Ground-state bootstrap of a circuit of six Josephson junctions on three islands

Superconducting islands 1, 2 and 3 and the ground, 0, are joined by the junctions 1–0 (area 0.5, two pairs at a time), 1–2, 1–3 (flux phase π), 2–0, 2–3 and 3–0. A junction of the default area, 1, has capacitance C and Josephson energy 2, in units of e²/2C. A further capacitance C joins each of 1–2 and 2–3. H = 4nᵀc⁻¹n + V, where c is the capacitance matrix in units of C, nⱼ = −i ∂/∂φⱼ counts Cooper pairs, with no cut-off, and
  V = −2 cos φ₂ − 2 cos φ₃ − cos 2φ₁ + 2 cos(φ₁ − φ₃) − 2 cos(φ₁ − φ₂) − 2 cos(φ₂ − φ₃).
Bound the ground energy E₀ on both sides.

Bounds are rounded outwards (lower ones down, upper ones up). Gaps and growth factors come from the printed numbers.

Here c = [3.5, −2, −1; −2, 5, −2; −1, −2, 4], so the charging energy is (64n₁² + 80n₁n₂ + 72n₁n₃ + 52n₂² + 72n₂n₃ + 54n₃²)/27. The ground state is invariant under (φ₁, φ₂, φ₃) → (−φ₁, −φ₂, −φ₃). For an angle θ, write i[H, θ] = 2κm with [θ, m] = i, and V′ = i[m, V]. The stationarity of m sin tθ is the recursion 2κt⟨m cos tθ m⟩ = ⟨V′ sin tθ⟩ − ½κt³⟨cos tθ⟩. For instance, at t = 1:
  θ = 2φ₁: κ = 256/27, m = 0.5n₁ + 0.3125n₂ + 0.28125n₃, V′ = 0.625 sin φ₂ + 0.5625 sin φ₃ + sin 2φ₁ − 0.4375 sin(φ₁ − φ₃) + 0.375 sin(φ₁ − φ₂) + 0.0625 sin(φ₂ − φ₃)
    ⟨m cos θ m⟩ = (432 − 4096⟨cos 2φ₁⟩ + 162⟨cos(φ₁ + φ₂)⟩ − 189⟨cos(φ₁ + φ₃)⟩ − 270⟨cos(2φ₁ + φ₂)⟩ − 243⟨cos(2φ₁ + φ₃)⟩ + 243⟨cos(2φ₁ − φ₃)⟩ + 270⟨cos(2φ₁ − φ₂)⟩ − 432⟨cos 4φ₁⟩ + 189⟨cos(3φ₁ − φ₃)⟩ − 162⟨cos(3φ₁ − φ₂)⟩ − 27⟨cos(2φ₁ + φ₂ − φ₃)⟩ + 27⟨cos(2φ₁ − φ₂ + φ₃)⟩)/16384
  θ = φ₁ − φ₃: κ = 46/27, m = (14n₁ + 2n₂ − 9n₃)/23, V′ = (4 sin φ₂ − 18 sin φ₃ + 28 sin 2φ₁ − 46 sin(φ₁ − φ₃) + 24 sin(φ₁ − φ₂) + 22 sin(φ₂ − φ₃))/23
    ⟨m cos θ m⟩ = (−621 + 243⟨cos φ₁⟩ + 378⟨cos(φ₁ + φ₃)⟩ − 529⟨cos(φ₁ − φ₃)⟩ + 297⟨cos(φ₁ − φ₂)⟩ + 324⟨cos(φ₂ − φ₃)⟩ − 54⟨cos(φ₁ + φ₂ − φ₃)⟩ − 243⟨cos(φ₁ − 2φ₃)⟩ + 54⟨cos(φ₁ − φ₂ − φ₃)⟩ − 378⟨cos(3φ₁ − φ₃)⟩ + 621⟨cos(2φ₁ − 2φ₃)⟩ − 324⟨cos(2φ₁ − φ₂ − φ₃)⟩ − 297⟨cos(φ₁ + φ₂ − 2φ₃)⟩)/2116

For a real periodic F, H is the local energy ε = (H exp F)/exp F plus a positive form in the operators ∂ⱼ − ∂ⱼF. Take
  F = 0.44 cos φ₂ + 0.44 cos φ₃ + 0.09 cos 2φ₁ − 0.45 cos(φ₁ − φ₃) + 0.53 cos(φ₁ − φ₂) + 0.64 cos(φ₂ − φ₃)
  ∂₁F = −0.18 sin 2φ₁ + 0.45 sin(φ₁ − φ₃) − 0.53 sin(φ₁ − φ₂)
  ∂₂F = −0.44 sin φ₂ + 0.53 sin(φ₁ − φ₂) − 0.64 sin(φ₂ − φ₃)
  ∂₃F = −0.44 sin φ₃ − 0.45 sin(φ₁ − φ₃) + 0.64 sin(φ₂ − φ₃)
  ε = (−279745 + 7656 cos φ₁ − 361888 cos φ₂ − 347456 cos φ₃ − 39600 cos 2φ₁ − 22896 cos(φ₁ + φ₂) + 22680 cos(φ₁ + φ₃) + 292296 cos(φ₁ − φ₃) − 285840 cos(φ₁ − φ₂) + 50336 cos 2φ₂ + 69696 cos(φ₂ + φ₃) − 334856 cos(φ₂ − φ₃) + 52272 cos 2φ₃ + 31680 cos(2φ₁ + φ₂) + 28512 cos(2φ₁ + φ₃) − 28512 cos(2φ₁ − φ₃) − 31680 cos(2φ₁ − φ₂) − 7920 cos(φ₁ + φ₂ − φ₃) − 35640 cos(φ₁ − 2φ₃) + 7920 cos(φ₁ − φ₂ − φ₃) + 27984 cos(φ₁ − 2φ₂) + 45056 cos(2φ₂ − φ₃) + 50688 cos(φ₂ − 2φ₃) + 10368 cos 4φ₁ − 22680 cos(3φ₁ − φ₃) + 22896 cos(3φ₁ − φ₂) + 4608 cos(2φ₁ + φ₂ − φ₃) + 46575 cos(2φ₁ − 2φ₃) − 4608 cos(2φ₁ − φ₂ + φ₃) − 57240 cos(2φ₁ − φ₂ − φ₃) + 50562 cos(2φ₁ − 2φ₂) − 63360 cos(φ₁ + φ₂ − 2φ₃) + 40704 cos(φ₁ − 2φ₂ + φ₃) + 69632 cos(2φ₂ − 2φ₃))/270000
A sum of squares proves ε ≥ −3.96, so E₀ ≥ −3.96.

At level L, an operator O combines products of up to L of V's exponentials, and of up to L − 1 with one nⱼ. Every state has ⟨O†O⟩ ≥ 0, and the ground state is stationary and has ⟨O†[H, O]⟩ ≥ 0 too. The least and greatest ⟨H⟩ that they allow bound E₀, by exactly checked semidefinite duals. The gap is from the lower bound to the best trial energy, relative to the energy gained from V, −E₀ ≈ 3.37.

L | operators | lower, from ⟨O†O⟩ alone | lower | upper | gap | seconds
1 | 16 | −4.20 | −3.89 | none | 0.16 | 0.2
2 | 108 | −3.403 | −3.378 | −1.91 | 0.0036 | 63

Trial states give E₀ ≤ −2.50 (a product state) and E₀ ≤ −3.366 (all |nⱼ| ≤ 9). With constraints left out at level 2:

restriction | lower | distance from the best trial energy grows by
⟨O†[H, O]⟩ ≥ 0 only at level 1, stationarity kept | −3.401 | ×2.9
no product of two exponentials | −3.463 | ×8.1
no new operator uses φ₃ | −3.398 | ×2.7

The constraints bound other means too. The last two columns are uncertified.

mean of | certified at level 2, with ⟨H⟩ ≤ the trial energy | an optimum of ⟨O†O⟩ ≥ 0 at level 1 | product state
cos 2φ₁ | [0.080, 0.103] | 0.34 | 0.10
cos(φ₁ − φ₂) | [0.16, 0.29] | 0.35 | 0.0057

Second-order perturbation theory gives −6.35, which is provably too low. The harmonic approximation min V + ½Σω, with min V ≈ −7 and ω ≈ 1.08, 3.07, 5.26, gives −2.295, which is provably too high.